Casimir inequalities for the spin-(½, 1) Heisenberg cross-coupled ladder

Each cell n ∈ ℤ has spins aₙ and bₙ of lengths ½ and 1 (ħ = 1), and

H = Σₙ [−4 (aₙ·aₙ₊₁ + bₙ·bₙ₊₁) + 4 aₙ·bₙ + aₙ·bₙ₊₁ + bₙ·aₙ₊₁].

Bound the ground-state energy per cell, e, in exact rationals by adding angular momenta.

Bounds and percentage ranges are rounded outwards (lower ends down, upper ends up). The gap and percentages come from the printed bounds.

Averaged over n, let x = ⟨aₙ·aₙ₊₁⟩, y = ⟨bₙ·bₙ₊₁⟩, z = ⟨aₙ·bₙ⟩ and u = ⟨aₙ·bₙ₊₁ + bₙ·aₙ₊₁⟩/2, so that e = −4x − 4y + 4z + 2u. A block here is two groups of spins, with one coupling inside each and one between them. The pairs in a group of total length A add up to [A(A + 1) − Σs(s + 1)]/2, and groups of lengths A ≥ B have a scalar product in [−B(A + 1), AB]. A block's lowest level, averaged over its images under the lattice's symmetries, is a linear inequality on the means, and a linear program combines these.

Single bonds give x ≤ 1/4, y ≤ 1, z ≥ −1 and u ≥ −1, so e ≥ −1 − 4 − 4 − 2 = −11.

Blocks of three spins:
- a₂·(b₁ + b₂) ≥ −½×(2 + 1), so z + u ≥ −3/2 (the last optimum had −2).
Then e = −4x − 4y + 2z + 2(z + u) ≥ −1 − 4 − 2 − 3 = −10. An optimal point is x = 1/4, y = 1, z = −1, u = −1/2. Such blocks of four, five or six gain nothing in x, y, z and u alone.

All two-group blocks of up to six among seven consecutive spins (ordered a₁, b₁, a₂, …), with 10 unknowns, stay at −10.

From above, take products of blocks in which two groups at full length are coupled to their least total spin. The projection theorem gives the moments, and a bond between blocks has their product. Periods of 1, 2, 3 and 4 cells were searched.
- Single spins, repeated every cell: point a₁ up and b₁ down. Then x = 1/4, y = 1, z = −1/2 and u = −1/2, so e ≤ −8.
- Pairs: nothing lower was found.
- Up to four spins: nothing lower was found.

Numerically, weighted clusters of 10 spins certify e ≥ −9.005 (4 s for the best cluster tried), and a matrix-product state of bond dimension 32 certifies e ≤ −8.930 (0.5 s). The gap between the rational bounds −10 and −8 is 2.00, about 22% of |e| ≈ 8.930. By the numerical bounds, the rational lower bound's own error is 49 to 54% of that gap.

The matrix-product state has x = 0.2279, y = 0.9547, z = −0.7697 and u = −0.5607 (uncertified). Its excess over −10 is the sum of each inequality's slack times its multiplier:

inequality | slack | multiplier | product
x ≤ 1/4 | 0.0221 | 4 | 0.0884
y ≤ 1 | 0.0453 | 4 | 0.1812
z ≥ −1 | 0.2303 | 2 | 0.4606
z + u ≥ −3/2 | 0.1696 | 2 | 0.3392

These products, from the rounded means, add up to 1.0694.

With coupling J on the u bonds, e = −4x − 4y + 4z + 2Ju. Other blocks then matter too:
- a₂·(b₁ + b₂ + b₃) ≥ −½×(3 + 1), so z + 2u ≥ −2.
- a₂·(b₁ + b₃) ≥ −½×(2 + 1), so u ≥ −3/4.

J | optimal x, y, z, u | e ≥
0 to 4 | 1/4, 1, −1, −1/2 | −9 − J
4 to 16 | 1/4, 1, −1/2, −3/4 | −7 − (3/2)J